The number of promoted electrons in the phenylthiyl radical from density matrices under an energy cap

The phenylthiyl radical, C₆H₅S, is the planar ring C(S)–CH–CH–CH–CH–CH, numbered 1 to 6 in that order, with S7 on C1. The ring atoms lie on a circle in the yz plane, with z pointing from its centre to C1 and numbers increasing from +z towards +y, and outside bonds are radial. Its bonds, and their symmetric copies, are C1–C2 = 1.42, C2–C3 = 1.39, C3–C4 = 1.40, C1–S7 = 1.73 and C–H = 1.09 Å. Ĥ is the Coulomb Hamiltonian of 7 π electrons (50 more are frozen) in 7 orbitals: π₁² π₂² π₃² π₄¹ of Hartree–Fock (ROHF) in cc-pVDZ, and the 3 virtual π combinations closest to the STO-3G space. Its rounded integrals define a finite-basis problem, not the continuum one. Energies are in mEh, with totals counted from E(ROHF) = −627.650 Eh. The spin-averaged Fock levels are π₁ −520 (21% on C1), π₂ −377, π₃ −351, π₄ −177 (87% on S7), π₅ 224 (34% on C4), π₆ 230 and π₇ 447. Percentages are uncertified weights of orbitals on atoms and, below, of vectors in excitations i → a of the ROHF determinant (only the largest are listed).

ψ is the lowest of 404 ²B₁ states (in C₂v), and A is the number of promoted electrons, the total occupation of the orbitals that ROHF leaves empty. Operators are projected on these states. Enclose ⟨A⟩ in ψ by semidefinite programs over the 365 elements of the spin-averaged one- and two-electron density matrices, given the electron number N, the spin S and an upper bound U on the energy. Only the mean of S² is imposed, which is weaker than working in the state of largest S_z. Bounds are rounded outwards. Widths are taken from the printed bounds; other table entries, intermediate steps and diagnostics use unrounded values.

The one-electron matrix of A has the rounded eigenvalues 0 (×4), 1 (×3). Filling the unrounded ones from either end with 4 up spins and 3 down spins gives A₋ = 0 ≤ A ≤ A₊ = 6. Every state has ⟨O†O⟩ ≥ 0 for O ~ aa (D), a†a† (Q) and a†a (G), and ⟨O†O + OO†⟩ ≥ 0 for aaa (T1) and a†aa (T2). For O ~ a†a that keep its spin and spatial symmetry, the eigenstate ψ also obeys 11 Brillouin equations ⟨[Ĥ, O]⟩ = 0 (B) and, being the lowest, stability, ⟨[O†, [Ĥ, O]]⟩ ≥ 0 (St). So ⟨A⟩ lies between the extremes of A over all density matrices that pass these tests and have ⟨Ĥ⟩ ≤ U; no gap is needed. With U = −67.90, from full CI, verified dual solutions give these intervals, whose widths are in units of 0.193, the distance from ROHF's 0 to the uncertified true 0.193:
conditions | largest block | seconds | energy ≥ | ⟨A⟩ | width
D and occupations ≤ 2 | 18 | 0.13 | −1359 | [A₋, 4.69] | 24
DQ | 18 | 0.15 | −437 | [0.01, 3.46] | 18
DQG | 29 | 0.29 | −86 | [0.06, 0.50] | 2.3
DQG + B | 29 | 0.29 | −86 | [0.06, 0.49] | 2.2
DQG + T1 + T2 | 185 | 5.4 | −71.2 | [0.12, 0.31] | 0.98
DQG + T1 + T2 + B | 185 | 6.3 | −71.2 | [0.12, 0.31] | 0.98

B removes under 3% of the DQG width. It cannot raise the energy bound, since the relaxed set is closed under orbital rotations. T1 and T2 take the distance from that bound to U from 18.1 to 3.3, for which a square-root law predicts a width of 0.44×√(3.3/18.1) ≈ 0.19; it is 0.19. Keeping occupations between 0 and 2, DQG + B gives [0.04, 0.55] without D, [0.04, 0.54] without Q and [0.01, 3.46] without G.

On states of this N and S, with the squares O†O sorted by O's spin, the DQG certificates read, with rounded multipliers, A − 0.06 ⪰ 0.00326(U − Ĥ) + squares, whose mean in ψ includes 42% from triplet G, 26% from singlet G and 14% from triplet D; and 0.50 − A ⪰ 0.00862(U − Ĥ) + squares, whose mean in ψ includes 38% from singlet G, 29% from triplet G and 19% from singlet D. DQG's extreme one-electron density matrices (uncertified) differ most in:
element | of A | at the minimum | in ψ | at the maximum
π₅ | 1 | 0.027 | 0.083 | 0.223
π₆ | 1 | 0.025 | 0.078 | 0.193
π₃ | 0 | 1.972 | 1.922 | 1.805
π₂ | 0 | 1.970 | 1.923 | 1.806
The minimum has |⟨[Ĥ, O]⟩| = 19 for the rotation of π₄ into π₅, and a violated doublet T2 condition, led by a†(π₁) a(π₁) a(π₅). The maximum has |⟨[Ĥ, O]⟩| = 43 for the rotation of π₄ into π₅, and a violated doublet T2 condition, led by a†(π₄) a(π₃) a(π₆).

Looser caps give these intervals, beside the extremes over genuine states under the same cap:
cap U | all ²B₁ states (uncertified) | DQG | DQG + B | DQG + B + St
none | – | [A₋, A₊] | [A₋, 6.00] | [A₋, 3.48]
0 (ROHF) | [0.00, 0.79] | [A₋, 0.92] | [A₋, 0.90] | [A₋, 0.90]
−63.4 (CISD) | [0.10, 0.31] | [0.05, 0.53] | [0.05, 0.52] | [0.05, 0.52]
−67.90 (full CI) | [0.1885, 0.1977] | [0.06, 0.50] | [0.06, 0.49] | [0.06, 0.49]

With no cap, B and St leave 58% of DQG's interval, and B alone 100%.